Building Bazley's bound for ¹A₁, ³A₁ and ³B₂ in Li₂H₂⁶⁺ (triangle with a long tail, R = 1.25 bohr)

Two electrons move in the continuum around fixed nuclei: H(1), H(2) and Li(1) form an equilateral triangle of side R, and Li(2) is a distance 2R beyond Li(1), on the line from the triangle's centre, where R = 1.25. In atomic units Ĥ = h₁ + h₂ + 1/r₁₂, with h = −∇²/2 − 1/r_H(1) − 1/r_H(2) − 3/r_Li(1) − 3/r_Li(2). Energies omit the nuclear repulsion, 1/1.25 + 2·3/1.25 + 9/2.5 + 2·3/3.637 ≈ 10.850. The point group is C2v, with H(1) at (0, 0.63, −1.75), H(2) at (0, −0.63, −1.75), Li(1) at (0, 0, −0.67) and Li(2) at (0, 0, 1.83). In each of the sectors ¹A₁ (totally symmetric), ³A₁ and ³B₂ (transforming like y), the levels are E₀ ≤ E₁ ≤ …, with each multiplet counted once. Which configurations carry the lower bound on E₀?

Bounds are rounded outwards (lower ones down, upper ones up). Gaps and percentages come from the printed numbers.

The states of h below −1.9 are counted by the eigenvalues above 1 of its Birman–Schwinger kernel. Expanding that in 1540 Sturmians, with a bound on the rest, shows that eigenvalue number 19 is at most 0.969, so there are only 18: 9×a₁ + 4×b₂ + 4×b₁ + a₂. Gaussian orbitals |i⟩ approximate those, and 4×a₁ + 3×b₂ + 2×b₁ more, marked °, allow for correlation. Bounds on their residuals prove h ≥ Σ eᵢ|i⟩⟨i| − 1.9(1 − P), where P projects on all 27. These are the main ones used below, with their radius about the centre of charge, their mean inverse distance from each kind of centre (which shows where they sit) and their e:

orbital | √⟨r²⟩ | ⟨1/r_H(1)⟩ | ⟨1/r_Li(1)⟩ | ⟨1/r_Li(2)⟩ | e
1a₁ | 0.912 | 0.82 | 2.99 | 0.40 | −7.316
2a₁ | 1.89 | 0.28 | 0.41 | 2.98 | −6.264
3a₁ | 1.79 | 1.17 | 1.00 | 0.35 | −4.144
1b₂ | 1.65 | 0.86 | 0.92 | 0.35 | −3.651
4a₁ | 1.5 | 0.51 | 0.93 | 0.68 | −3.512
2b₂ | 2.0 | 0.46 | 0.50 | 0.68 | −2.878
5a₁ | 2.3 | 0.47 | 0.54 | 0.57 | −2.564
3b₂ | 2.3 | 0.61 | 0.58 | 0.53 | −2.338
8a₁ | 2.9 | 0.56 | 0.59 | 0.40 | −2.185
4b₂ | 2.9 | 0.43 | 0.49 | 0.33 | −2.011
9a₁ | 3.1 | 0.39 | 0.55 | 0.40 | −1.959
10a₁° | 2.2 | 0.41 | 0.57 | 1.56 | −1.392
5b₂° | 2.3 | 0.58 | 0.54 | 0.96 | −1.378
11a₁° | 2.1 | 0.78 | 1.08 | 0.57 | −1.075
6b₂° | 2.2 | 0.98 | 0.99 | 0.42 | −1.058
7b₂° | 2.3 | 0.64 | 0.91 | 0.65 | −0.767
13a₁° | 2.0 | 0.57 | 2.37 | 0.82 | −0.451

Without repulsion a configuration has its bare energy, the sum of its e. A state with an electron outside P is only known to lie above −7.316 − 1.9 = −9.216, a ceiling on every bound from these orbitals. Bazley's projection restores part of the repulsion: by Cauchy–Schwarz, 1/r₁₂ is at least the operator that is (Q r₁₂ Q)⁻¹ on a set Q of configurations and 0 elsewhere, so that replacement lowers every level. A bound is set either by an eigenvalue of the matrix inside Q or by something left outside. Q starts from the lowest configuration. Each later step adds the lowest one outside if that holds the bound down, and otherwise the one that gains most at that step. The first few give a certificate: with their bare energies D on a diagonal and a rounded matrix M ≥ Q r₁₂ Q, completing squares in D + M⁻¹ − x leaves as many negative ones as there are eigenvalues below x. That is done with the exact M⁻¹ and shown rounded, without terms under 0.0005, and rounding M and x can leave it a little below the table's row for the same configurations. The conclusions use each table's last row, and not these short certificates.

¹A₁ has 13·14/2 (a₁⊗a₁) + 7·8/2 (b₂⊗b₂) + 6·7/2 (b₁⊗b₁) + 1·2/2 (a₂⊗a₂) = 141 configurations. From above, 256 correlated Gaussians give −13.1811, which leaves 1.4509 to recover from bare (1a₁)².

added to Q | its bare energy | bound set by | E₀ ≥ | recovered
(1a₁)² | −7.316 − 7.316 = −14.632 | 1a₁ 2a₁ | −13.580 | 72.5%
1a₁ 2a₁ | −7.316 − 6.264 = −13.580 | Q's matrix | −13.275 | 93.5%
1a₁ 4a₁ | −7.316 − 3.512 = −10.828 | Q's matrix | −13.248 | 95.4%
1a₁ 13a₁° | −7.316 − 0.451 = −7.767 | Q's matrix | −13.236 | 96.2%
1a₁ 9a₁ | −7.316 − 1.959 = −9.275 | Q's matrix | −13.223 | 97.1%
1a₁ 3a₁ | −7.316 − 4.144 = −11.460 | Q's matrix | −13.214 | 97.7%
1a₁ 5a₁ | −7.316 − 2.564 = −9.880 | Q's matrix | −13.211 | 97.9%
all 141 |  | Q's matrix | −13.191 | 99.3%

For the first three, with x = −13.249:

rows of M | rows of M⁻¹, to four decimals | diagonal of D + M⁻¹ − x
0.733  −0.053  −0.212 | 1.4200  0.0408  0.1827 | 0.0370
−0.053  2.584  −0.165 | 0.0408  0.3906  0.0434 | 0.0596
−0.212  −0.165  1.685 | 0.1827  0.0434  0.6207 | 3.0417

The quadratic form is about 3.042(v₃ + 0.060v₁ + 0.014v₂)² + 0.0590(v₂ + 0.647v₁)² + 0.0013v₁². Outside Q nothing is below (2a₁)² at −12.528, so E₀ ≥ −13.249, against the table's −13.248.

³A₁ has 13·12/2 (a₁⊗a₁) + 7·6/2 (b₂⊗b₂) + 6·5/2 (b₁⊗b₁) = 114 configurations. From above, 256 correlated Gaussians give −13.1758, which leaves 0.4042 to recover from bare 1a₁ 2a₁.

added to Q | its bare energy | bound set by | E₀ ≥ | recovered
1a₁ 2a₁ | −7.316 − 6.264 = −13.580 | Q's matrix | −13.194 | 95.5%
2a₁ 3a₁ | −6.264 − 4.144 = −10.408 | Q's matrix | −13.190 | 96.5%
1a₁ 5a₁ | −7.316 − 2.564 = −9.880 | Q's matrix | −13.189 | 96.7%
1a₁ 4a₁ | −7.316 − 3.512 = −10.828 | Q's matrix | −13.187 | 97.2%
1a₁ 10a₁° | −7.316 − 1.392 = −8.708 | Q's matrix | −13.186 | 97.5%
2a₁ 8a₁ | −6.264 − 2.185 = −8.449 | Q's matrix | −13.185 | 97.7%
2a₁ 11a₁° | −6.264 − 1.075 = −7.339 | Q's matrix | −13.184 | 98.0%
all 114 |  | Q's matrix | −13.181 | 98.7%

For the first three, with x = −13.191:

rows of M | rows of M⁻¹, to four decimals | diagonal of D + M⁻¹ − x
2.60  −0.29  −0.18 | 0.3905  0.0342  0.0298 | 0.0015
−0.29  3.30  0.01 | 0.0342  0.3060  0.0013 | 3.0890
−0.18  0.01  2.35 | 0.0298  0.0013  0.4278 | 3.7388

The quadratic form is about 3.739(v₃ + 0.008v₁)² + 3.089(v₂ + 0.011v₁)² + 0.0009v₁². Outside Q nothing is below 1a₁ 3a₁ at −11.460, so E₀ ≥ −13.191, against the table's −13.189.

³B₂ has 13·7 (a₁⊗b₂) + 6·1 (b₁⊗a₂) = 97 configurations. From above, 256 correlated Gaussians give −10.1987, which leaves 0.7683 to recover from bare 1a₁ 1b₂.

added to Q | its bare energy | bound set by | E₀ ≥ | recovered
1a₁ 1b₂ | −7.316 − 3.651 = −10.967 | Q's matrix | −10.281 | 89.3%
1a₁ 4b₂ | −7.316 − 2.011 = −9.327 | Q's matrix | −10.268 | 91.0%
1a₁ 7b₂° | −7.316 − 0.767 = −8.083 | Q's matrix | −10.260 | 92.0%
1b₂ 4a₁ | −3.651 − 3.512 = −7.163 | Q's matrix | −10.254 | 92.8%
1a₁ 3b₂ | −7.316 − 2.338 = −9.654 | Q's matrix | −10.250 | 93.3%
1a₁ 6b₂° | −7.316 − 1.058 = −8.374 | Q's matrix | −10.246 | 93.8%
1a₁ 5b₂° | −7.316 − 1.378 = −8.694 | Q's matrix | −10.243 | 94.2%
all 97 |  | Q's matrix | −10.219 | 97.4%

For the first three, with x = −10.261:

rows of M | rows of M⁻¹, to four decimals | diagonal of D + M⁻¹ − x
1.457  −0.316  −0.144 | 0.7158  0.1009  0.0769 | 0.0098
−0.316  2.704  −0.607 | 0.1009  0.4092  0.1230 | 1.3432
−0.144  −0.607  2.137 | 0.0769  0.1230  0.5081 | 2.6861

The quadratic form is about 2.686(v₃ + 0.029v₁ + 0.046v₂)² + 1.338(v₂ + 0.073v₁)² + 0.0005v₁². Outside Q nothing is below 1a₁ 2b₂ at −10.194, so E₀ ≥ −10.261, against the table's −10.260.

Taking out of the full Q every configuration with an orbital of one symmetry lowers the bounds by:

orbitals | ¹A₁ | ³A₁ | ³B₂
a₁ | 1.441 (to bare (1a₁)²) | 0.399 (to bare 1a₁ 2a₁) | 0.748 (to bare 1a₁ 1b₂)
b₂ | 0.002 | 0.001 | 0.748 (to bare 1a₁ 1b₂)
b₁ | 0.002 | 0.001 | 0.001
a₂ | under 0.001 | unused | 0.001

The full bounds took 33 s. In the vector that attains each (uncertified), the slack comes from the projected repulsion and from replacing h by e. Those two parts reach from the unrounded bound up to that vector's own true energy, and so need not add up to the gap to the Gaussians' upper bound. That gap is also given relative to the ionization energy (the ion's ground energy, from a separate trial function, less this level's upper bound: −7.314 + 13.181 = 5.867 for ¹A₁, −7.314 + 13.175 = 5.861 for ³A₁, −7.314 + 10.198 = 2.884 for ³B₂).

sector | leading weights | true − projected repulsion | ⟨h₁ + h₂⟩ − bare | gap
¹A₁ | 1a₁ 2a₁ 0.916, (1a₁)² 0.082, 1a₁ 3a₁ 0.00056 | 0.4820 − 0.4712 = 0.0108 | 0.0049 | 0.0099 (0.17%)
³A₁ | 1a₁ 2a₁ 0.999, 2a₁ 3a₁ 0.00018, 1a₁ 4a₁ 0.00013 | 0.3979 − 0.3974 = 0.0005 | 0.0047 | 0.0052 (0.089%)
³B₂ | 1a₁ 1b₂ 0.976, 1a₁ 4b₂ 0.0077, 1a₁ 2b₂ 0.0076 | 0.7297 − 0.7125 = 0.0172 | 0.0063 | 0.0203 (0.70%)